Barta and Temple with polynomials for a quadratic-plus-quartic potential in a disc

(a) A particle in the unit disc, with ψ = 0 on the boundary, has H = −∇² + V with V = 8r² + 4r⁴ (ħ²/2m = 1). E₀ is its lowest energy. Enclose E₀.
(b) As in (a), with V = 8r² + 8r⁴.

Bounds are rounded outwards (lower ones down, upper ones up), the second level without V is rounded down, and energy variances are rounded up. Gaps and percentages come from the rounded numbers as printed.

(a) The ground state has no node, so work among radial states. Here ∇²ψ = ψ″ + ψ′/r, with weight r.

If ψ > 0 inside, Barta's inequality gives E₀ ≥ inf U, where U = Hψ/ψ.

For ψ = (1 − r²)(1 − r²/3) = 1 − 4r²/3 + r⁴/3, Hψ = 16/3 + 8r²/3 − 20r⁴/3 − 8r⁶/3 + 4r⁸/3, and
  (3 − r²)(U − 16/3) = 88r²/3 + 4r⁴ − 4r⁶ = 4r⁴(1 − r²) + 88r²/3 ≥ 0
so E₀ ≥ 16/3 > 5.3333.

For ψ = (1 − r²)(1 − 89r²/100 + 2r⁴/5) = 1 − 189r²/100 + 129r⁴/100 − 2r⁶/5, Hψ = 189/25 − 316r²/25 + 82r⁴/25 + 69r⁶/25 + 49r⁸/25 − 8r¹⁰/5, and
  (1 − r)(1 + r)(100 − 89r² + 40r⁴)(U − 189/25) = 4121r²/25 − 16181r⁴/25 + 2892r⁶/5 + 196r⁸ − 160r¹⁰ = r²(r² − 1/2)²[(1 − r²)(124 + 160r²) + 2632/5] + 4r²(r² − 73/100)² + 271r²/2500 ≥ 0
so E₀ ≥ 189/25 = 7.56.

Without V the second level of this sector is j² > 30, with j the second zero of the Bessel function of order 0. As
  V = 8r² + 4r⁴ ≥ 0
H's second level is E₁ ≥ 30 = ρ. If E₁ ≥ ρ, then (H − E₀)(H − ρ) ≥ 0, so a state of mean energy η < ρ and variance σ² gives Temple's bounds η − σ²/(ρ − η) ≤ E₀ ≤ η.

For ψ = 1 − 7r²/4 + r⁴ − r⁶/4, (H − 8)ψ = −1 + 6r² − 9r⁴ + 3r⁶ + 2r⁸ − r¹⁰. Averaging over the normalized measure, ⟨rⁿ⟩ = 2/(n + 2). Then
  ‖ψ‖² = ⟨1 − 7r²/2 + 81r⁴/16 − 4r⁶ + 15r⁸/8 − r¹⁰/2 + r¹²/16⟩ = 1 − 7/4 + 27/16 − 1 + 3/8 − 1/12 + 1/112 = 5/21
  (ψ, (H − 8)ψ) = ⟨−1 + 31r²/4 − 41r⁴/2 + 25r⁶ − 55r⁸/4 + 3r¹⁰/4 + 3r¹² − 3r¹⁴/2 + r¹⁶/4⟩ = −1 + 31/8 − 41/6 + 25/4 − 11/4 + 1/8 + 3/7 − 3/16 + 1/36 = −65/1008
  ‖(H − 8)ψ‖² = ⟨1 − 12r² + 54r⁴ − 114r⁶ + 113r⁸ − 28r¹⁰ − 39r¹² + 30r¹⁴ − 2r¹⁶ − 4r¹⁸ + r²⁰⟩ = 1 − 6 + 18 − 57/2 + 113/5 − 14/3 − 39/7 + 15/4 − 2/9 − 2/5 + 1/11 = 1117/13860
so η = 8 + (−65/1008)/(5/21) = 371/48 and σ² = (1117/13860)/(5/21) − (13/48)² < 0.266. Thus E₀ ≥ 371/48 − 0.266/(30 − 371/48) > 7.7172.

So 7.7172 ≤ E₀ ≤ 7.7292, a gap of 0.20% of the kinetic energy (5.90). Numerically (uncertified) E₀ ≈ 7.71900. On the same scale the lower bounds 5.3333, 7.5600 and 7.7172 miss it by 40%, 2.7% and 0.031%, and the upper by 0.17%.

(b) For ψ = (1 − r²)(1 − r²/3) = 1 − 4r²/3 + r⁴/3, Hψ = 16/3 + 8r²/3 − 8r⁴/3 − 8r⁶ + 8r⁸/3, and
  (3 − r²)(U − 16/3) = 88r²/3 + 16r⁴ − 8r⁶ = r⁴(16 − 8r²) + 88r²/3 ≥ 0
so E₀ ≥ 16/3 > 5.3333.

For ψ = (1 − r²)(1 − 24r²/25 + 11r⁴/25) = 1 − 49r²/25 + 7r⁴/5 − 11r⁶/25, Hψ = 196/25 − 72r²/5 + 204r⁴/25 − 112r⁶/25 + 192r⁸/25 − 88r¹⁰/25, and
  (1 − r)(1 + r)(25 − 24r² + 11r⁴)(U − 47/6) = 1/6 + 143r²/6 − 421r⁴/6 − 155r⁶/6 + 192r⁸ − 88r¹⁰ = r²(r² − 1/2)²[r²(104 − 88r²) + 601/6] + 4(r² − 29/192)² + 695/9216 ≥ 0
so E₀ ≥ 47/6 > 7.8333.

As
  V = 8r² + 8r⁴ ≥ 0
H's second level is E₁ ≥ 30 = ρ.

For ψ = 1 − 2r² + 7r⁴/5 − 2r⁶/5, (H − 8)ψ = 8r²/5 − 24r⁴/5 − 8r⁶/5 + 8r⁸ − 16r¹⁰/5. Averaging over the normalized measure, ⟨rⁿ⟩ = 2/(n + 2). Then
  ‖ψ‖² = ⟨1 − 4r² + 34r⁴/5 − 32r⁶/5 + 89r⁸/25 − 28r¹⁰/25 + 4r¹²/25⟩ = 1 − 2 + 34/15 − 8/5 + 89/125 − 14/75 + 4/175 = 188/875
  (ψ, (H − 8)ψ) = ⟨8r²/5 − 8r⁴ + 256r⁶/25 + 96r⁸/25 − 488r¹⁰/25 + 456r¹²/25 − 192r¹⁴/25 + 32r¹⁶/25⟩ = 4/5 − 8/3 + 64/25 + 96/125 − 244/75 + 456/175 − 24/25 + 32/225 = −32/7875
  ‖(H − 8)ψ‖² = ⟨64r⁴/25 − 384r⁶/25 + 448r⁸/25 + 1024r¹⁰/25 − 2112r¹²/25 + 128r¹⁴/25 + 1856r¹⁶/25 − 256r¹⁸/5 + 256r²⁰/25⟩ = 64/75 − 96/25 + 448/125 + 512/75 − 2112/175 + 16/25 + 1856/225 − 128/25 + 256/275 = 4784/86625
so η = 8 + (−32/7875)/(188/875) = 3376/423 and σ² = (4784/86625)/(188/875) − (8/423)² < 0.257. Thus E₀ ≥ 3376/423 − 0.257/(30 − 3376/423) > 7.9694.

So 7.9694 ≤ E₀ ≤ 7.9811, a gap of 0.20% of the kinetic energy (5.95). Numerically (uncertified) E₀ ≈ 7.97601. On the same scale the lower bounds 5.3333, 7.8333 and 7.9694 miss it by 44%, 2.4% and 0.11%, and the upper by 0.086%.